A relativistic kinetic energy with a quadratic-plus-quartic potential in two dimensions

(a) A particle in two dimensions has H = √(p² + M²) + V with M = 1/2 and V = r⁴/4 + r²/4 (ħ = c = 1). Enclose its lowest energy E₀.
(b) As in (a), with V = r⁴/4 + r².
(c) As in (a), with V = r⁴/4 + 2r².

Bounds are rounded outwards (lower ones down, upper ones up). Gaps and percentages come from the rounded numbers as printed.

(a) As e^(−t|p|) preserves positivity, Barta's |p| ≥ (|p|φ)/φ holds for φ > 0. On the Poisson kernel b(b² + r²)^(−3/2), and on its integral over b, |p| acts as −∂/∂b. By Cauchy–Schwarz, √(p² + M²) ≥ k|p| + M√(1 − k²) for 0 ≤ k ≤ 1.

φ = (1 + r²)^(−1/2) gives |p| ≥ 1/(1 + r²). With k = 4/5 and U = V + (4/5)(1/(1 + r²)),
  (r² + 1)(U − 2/3) = r⁶/4 + r⁴/2 − 5r²/12 + 2/15 = (r² − 1/3)²(r²/4 + 2/3) + 8/135 ≥ 0
so E₀ ≥ 2/3 + 3/10 = 29/30 > 0.96.

φ = (9/4 + r²)^(−3/2) gives |p| ≥ (3 − 2r²/3)/(9/4 + r²). With k = 12/13 and U = V + (12/13)((3 − 2r²/3)/(9/4 + r²)),
  (4r² + 9)(U − 27/25) = r⁶ + 13r⁴/4 − 5891r²/1300 + 441/325 = r²(r² − 1/2)² + (1369/325)(r² − 21/37)² + 49r⁴/1300 ≥ 0
so E₀ ≥ 27/25 + 5/26 = 827/650 > 1.27.

Upper bound. The state ψ = e^(−a²r²/2) has ⟨H⟩ ≤ √(a² + 1/4) + 1/(2a⁴) + 1/(4a²), by concavity of the root. That is least near a = 1.24, and a = 5/4 gives E₀ ≤ √29/4 + 128/625 + 4/25 = 228/625 + √29/4 < 1.72.

So 1.27 ≤ E₀ ≤ 1.72, a gap of 41% of the height above M + min V (1.10). Numerically (uncertified) E₀ ≈ 1.604. On the same scale the lower bounds 0.96 and 1.27 miss it by 59% and 30%, and the upper by 11%.

(b) φ = (1/4 + r²)^(−1/2) gives |p| ≥ (1/2)/(1/4 + r²). With k = 12/13 and U = V + (12/13)((1/2)/(1/4 + r²)),
  (4r² + 1)(U − 9/8) = r⁶ + 17r⁴/4 − 7r²/2 + 75/104 = (637/150)(r² − 75/182)² + r⁶ + r⁴/300 ≥ 0
so E₀ ≥ 9/8 + 5/26 = 137/104 > 1.31.

φ = (1 + r²)^(−3/2) gives |p| ≥ (2 − r²)/(1 + r²). With k = 12/13 and U = V + (12/13)((2 − r²)/(1 + r²)),
  (r² + 1)(U − 59/40) = r⁶/4 + 5r⁴/4 − 727r²/520 + 193/520 = (r² − 1/2)²(r²/4 + 193/130) + r⁴/65 + 5r²/208 ≥ 0
so E₀ ≥ 59/40 + 5/26 = 867/520 > 1.66.

Upper bound. The state ψ = e^(−a²r²/2) has ⟨H⟩ ≤ √(a² + 1/4) + 1/(2a⁴) + 1/a², by concavity of the root. That is least near a = 1.46, and a = 3/2 gives E₀ ≤ √10/2 + 8/81 + 4/9 = 44/81 + √10/2 < 2.13.

So 1.66 ≤ E₀ ≤ 2.13, a gap of 32% of the height above M + min V (1.49). Numerically (uncertified) E₀ ≈ 1.989. On the same scale the lower bounds 1.31 and 1.66 miss it by 46% and 22%, and the upper by 9.5%.

(c) φ = (1/4 + r²)^(−1/2) gives |p| ≥ (1/2)/(1/4 + r²). With k = 12/13 and U = V + (12/13)((1/2)/(1/4 + r²)),
  (4r² + 1)(U − 11/8) = r⁶ + 33r⁴/4 − 7r²/2 + 49/104 = (13/2)(r² − 7/26)² + r⁶ + 7r⁴/4 ≥ 0
so E₀ ≥ 11/8 + 5/26 = 163/104 > 1.56.

φ = (16/25 + r²)^(−3/2) gives |p| ≥ (8/5 − 5r²/4)/(16/25 + r²). With k = 12/13 and U = V + (12/13)((8/5 − 5r²/4)/(16/25 + r²)),
  (25r² + 16)(U − 9/5) = 25r⁶/4 + 54r⁴ − 544r²/13 + 528/65 = (23120/429)(r² − 33/85)² + 25r⁶/4 + 46r⁴/429 ≥ 0
so E₀ ≥ 9/5 + 5/26 = 259/130 > 1.99.

Upper bound. The state ψ = e^(−a²r²/2) has ⟨H⟩ ≤ √(a² + 1/4) + 1/(2a⁴) + 2/a², by concavity of the root. That is least near a = 1.70, and a = 5/3 gives E₀ ≤ √109/6 + 81/1250 + 18/25 < 2.53.

So 1.99 ≤ E₀ ≤ 2.53, a gap of 29% of the height above M + min V (1.86). Numerically (uncertified) E₀ ≈ 2.358. On the same scale the lower bounds 1.56 and 1.99 miss it by 43% and 20%, and the upper by 9.2%.